Two electrons and a fixed charge of 1.2, lowest ³S state: finding a lower bound with a short, complete proof

Electrons 1 and 2 move around a fixed nucleus of charge 1.2. Their distances from it are a and b, and from each other u, and ∇ acts on the coordinates of both. E is the lowest level with orbital angular momentum 0 whose spatial wave function is antisymmetric in 1 and 2. In atomic units
  H = −∇²/2 + V, with V = −6/(5a) − 6/(5b) + 1/u.
A large variational calculation gives E ≈ −0.73107 (computed), and the continuum for this symmetry starts at −0.72. The task is to prove a lower bound without a basis set, and to find an upper bound.

Use Hylleraas's coordinates s = a + b, t = a − b and u. Let p = ab, and let c = (a² + b² − u²)/(2ab) be the cosine of the angle at the nucleus. So V = 1/u − 6s/(5p), and the configurations are |t| ≤ u ≤ s. The lowest state is unique and has no nodes beyond those that its symmetry forces, so it is χ times a function of s, t and u that is even in t, where χ = st. As ∇²χ = 0, ∇²(χf) = χΔf, where Δf = ∇²f + 2∇χ·∇f/χ. Then
  |∇s|² = 2, |∇t|² = 2, |∇u|² = 2, ∇s·∇t = 0, ∇s·∇u = s(1 − c)/u, ∇t·∇u = t(1 + c)/u, Δs = 4/s + 2s/p, Δt = 4/t − 2t/p, Δu = 8/u.

The local energy of φ = χ exp(−S) is
  W = Hφ/φ = V + ΔS/2 − |∇S|²/2.
For any state ψ of this form, integration by parts gives ⟨ψ|H − W|ψ⟩ = ∫|∇ψ − ψ∇φ/φ|²/2 ≥ 0, so E ≥ inf W (Barta's inequality). Here S must be finite inside the region. It may have cusps, but no kink across a surface, which would add a delta function to W. To be checked by hand, the proof must be short, so allow at most 50 terms in the numerator of W minus a constant, as one fraction in s, t and u. Limits are for ε → 0⁺. Proved bounds are rounded outwards.

A beam search adds simple terms to S one at a time, within that limit, with constants sized from the variational calculation. At each step it keeps up to three forms of S, judged by their gap to the computed E and the length of the numerator, and in all it tries about 150. The steps below retrace the winning form, and show in hindsight that all but the last fall short of the final bound. Each new term is compared with others that are picked afterwards, from those that do clearly worse, or from the best few of those that are too long for the search.

Start with S = αs, for which
  W = 2α/s + 1/u − α² + (5α − 6)s/(5p).
A search over simple configurations finds a few that bound inf W from above.
  At s = 2 + ε, t = 2, u = 2 + ε (electron 2 at the nucleus, in line on opposite sides of the nucleus), εW tends to C₁ = 2α − 12/5, which must not be negative.
  At s = 1/ε, t = 0, u = 1/ε (both far away, in line on opposite sides of the nucleus), W tends to W₁ = −α².
So inf W ≤ W₁ + C₁ = −α² + 2α − 12/5 = −7/5 − (α − 1)². Whatever the coefficients, that is at most −1.4.

Some candidates for a term βf, with all the coefficients optimized (computed):
  f | terms in the numerator | best β | inf W
  t²u/(30 + s)³ | 77 | no gain (meaning under about 1% of what is left to gain)
  t²/s | 8 | −0.14 | −0.92
  t²/u | 13 | −0.17 | −1.18
  st²/(200 + s² + t²) | 58 | no gain
  st²/(s² + t²) | 14 | −0.38 | −1.18
  t²u/s² | 17 | −0.080 | −1.15
Another candidate within the limit, ln(10 + a) + ln(10 + b), does better at this step. But the winning form has f = t²/s, for which Δf = 12/s − 6t²/(sp), so that S = αs + βt²/s and
  W = 2(α + 3β)/s + 1/u + (5α − 6)s/(5p) − 3βt²/(sp) − 4β²t²/s² − (α − βt²/s²)².
A search over simple configurations finds a few that bound inf W from above.
  At s = ε, t = 0, u = ε (both at the nucleus, in line on opposite sides of the nucleus), εW tends to C₁ = 6α + 6β − 19/5, which must not be negative.
  At s = 1/ε + 2, t = 1/ε, u = 1/ε (electron 1 far away, in line on the same side of the nucleus), W tends to W₁ = −α² + 2αβ − 5β² + α − 3β − 6/5.
So inf W ≤ W₁ + C₁/7 = −α² + 2αβ − 5β² + 13α/7 − 15β/7 − 61/35 = −429/490 − (14α − 14β − 13)²/196 − (28β + 1)²/196. Whatever the coefficients, that is at most −0.875.

Some candidates for a term γf, with all the coefficients optimized (computed):
  f | terms in the numerator | best γ | inf W
  ln(5 + u) | 24 | 0.45 | −0.902
  ln(20 + s + u) | 38 | 1.4 | −0.872
  u/(20 + s) | 49 | no gain
  u²/(100 + s²) | 63 | no gain
  ln(10 + s) | 20 | 2.7 | −0.817
  ln(2 + s − u) | 38 | no gain
Another candidate within the limit, ln(20 + a) + ln(20 + b), does better at this step. But the winning form has f = ln(10 + s), for which Δf = 4/(s(10 + s)) + 2s/(p(10 + s)) − 2/(10 + s)², so that S = αs + βt²/s + γ ln(10 + s).
The optimum has α ≈ 0.577, β ≈ −0.208 and γ ≈ 2.69. To leave room to round the coefficients, aim for E ≥ −0.83. No short proof of that is found, nor of E ≥ −0.85, so settle for E ≥ −0.866. The best bound proved along the way is E ≥ −0.83, with S = 3s/5 − t²/(5s) + 13 ln(10 + s)/5, but its proof is not short enough to check by hand.

Round the coefficients to fractions one at a time, optimizing the rest again. Repeat with larger denominators, and keep the shortest proof found. With S = 3s/5 − t²/(5s) + 3 ln(10 + s),
  ∂S/∂s = 3/5 + t²/(5s²) + 3/(10 + s) = (45s² + 10t² + 3s³ + st²)/(5s²(10 + s))
  ∂S/∂t = −2t/(5s)
  ∂S/∂u = 0
  ΔS = 6s/(5p) + 6t²/(5sp) + 12/(s(10 + s)) + 6s/(p(10 + s)) − 6/(10 + s)²
Multiply W + 0.866 by D = 500s⁴u(10 + s)²(s² − t²), which is positive, one part at a time:
  D(V + 0.866) = 50000s⁶ − 240000s⁵u − 50000s⁴t² + 10000s⁷ − 4700s⁶u − 10000s⁵t² − 43300s⁴t²u + 500s⁸ + 6260s⁷u − 500s⁶t² − 8660s⁵t²u + 433s⁸u − 433s⁶t²u
  DΔS/2 = 210000s⁵u + 90000s³t²u + 31500s⁶u + 22500s⁴t²u + 1200s⁷u + 1200s⁵t²u
  D|∇S|²/2 = 20u(45s² + 10t² + 3s³ + st²)²(s² − t²) + 80s²t²u(10 + s)²(s² − t²)
    = 40500s⁶u − 14500s⁴t²u − 24000s²t⁴u − 2000t⁶u + 5400s⁷u − 800s⁵t²u − 4200s³t⁴u − 400st⁶u + 180s⁸u + 20s⁶t²u − 180s⁴t⁴u − 20s²t⁶u
  N = D(W + 0.866) = 50000s⁶ − 30000s⁵u − 50000s⁴t² + 90000s³t²u + 10000s⁷ − 13700s⁶u − 10000s⁵t² − 6300s⁴t²u + 24000s²t⁴u + 2000t⁶u + 500s⁸ + 2060s⁷u − 500s⁶t² − 6660s⁵t²u + 4200s³t⁴u + 400st⁶u + 253s⁸u − 453s⁶t²u + 180s⁴t⁴u + 20s²t⁶u
W is lowest near s = 17, t = 15, u = 17, so try simple squares, including some that are small there, along with factors that can't be negative in any configuration, and choose among them by linear programming:
  N = 5su(64s² + 180t² + 10s³ + 3st²)(7s − 2s² + 2t²)² + s²u(13 − s)²(14s² + 17t²)(s² − t²) + su(4100s² + 30s²t² + 156t⁴ + s³t² + st⁴)(s² − t²) + u(434 + 3044s + 39s²)(s² − t²)³ + 500s³(100 + 20s + s²)(s − u)(s² − t²) + 220s⁵u + 10s⁶u + 371s²t⁴u + 2434t⁶u
In the final forms, every term is a product of squares and of factors that are nonnegative in the allowed ranges, so W ≥ −0.866 everywhere, and E ≥ −0.866.

For an upper bound, try ψ = χP exp(−S), with S = αs and P a polynomial. With the parameters optimized (computed), a constant polynomial gives −0.620. Add up to three more terms, one at a time, for as long as each closes at least 5% of the gap to the computed E and leaves the working short.
For the first of them, nine candidates are tried. The best, and a few of those that do clearly worse, would give:
  s: −0.620
  u²: −0.645
  t⁴: −0.722
Keep t⁴.
The other eight are tried for the next term, and are listed in the same way:
  u: −0.7231
  u²: −0.7228
  st²: −0.7223
  t²: −0.7233
  s: −0.7221
Keep t².
The other seven are tried for the next term, and are listed in the same way:
  u²: −0.724
  st²: −0.725
  s²: −0.723
  t²u: −0.723
  s: −0.723
Keep st².

Take S = 2s/3 and P = 640 + t⁴ + 85t² − 8st². By the variational principle E ≤ ⟨WP² + |∇P|²/2⟩/⟨P²⟩, where ⟨X⟩ is the mean of X with weight |χ|² exp(−2S). Here
  W = V + ΔS/2 − |∇S|²/2 = 4/(3s) + 1/u − 4/9 − 8s/(15p)
  P² = 409600 + 108800t² − 10240st² + 8505t⁴ − 1360st⁴ + 64s²t⁴ + 170t⁶ − 16st⁶ + t⁸
  |∇P|²/2 = 28900t² − 5440st² + 256s²t² + 1424t⁴ − 128st⁴ + 16t⁶
The volume element times |χ|² is proportional to s²t²u(s² − t²), with t from 0 to u, u from 0 to s and s from 0 to ∞. Every integral is then a sum of ∫sˡtᵐuⁿ exp(−ks) = (l + m + n + 2)!/((m + 1)(m + n + 2)kˡ⁺ᵐ⁺ⁿ⁺³).
With the exact means, ⟨P²⟩ ≈ 5874000 and ⟨WP² + |∇P|²/2⟩ ≈ −4254000, which proves E ≤ −0.724.

Together, −0.866 ≤ E ≤ −0.724, a window of 0.142. The continuum for this symmetry starts at −0.72, so the state is bound.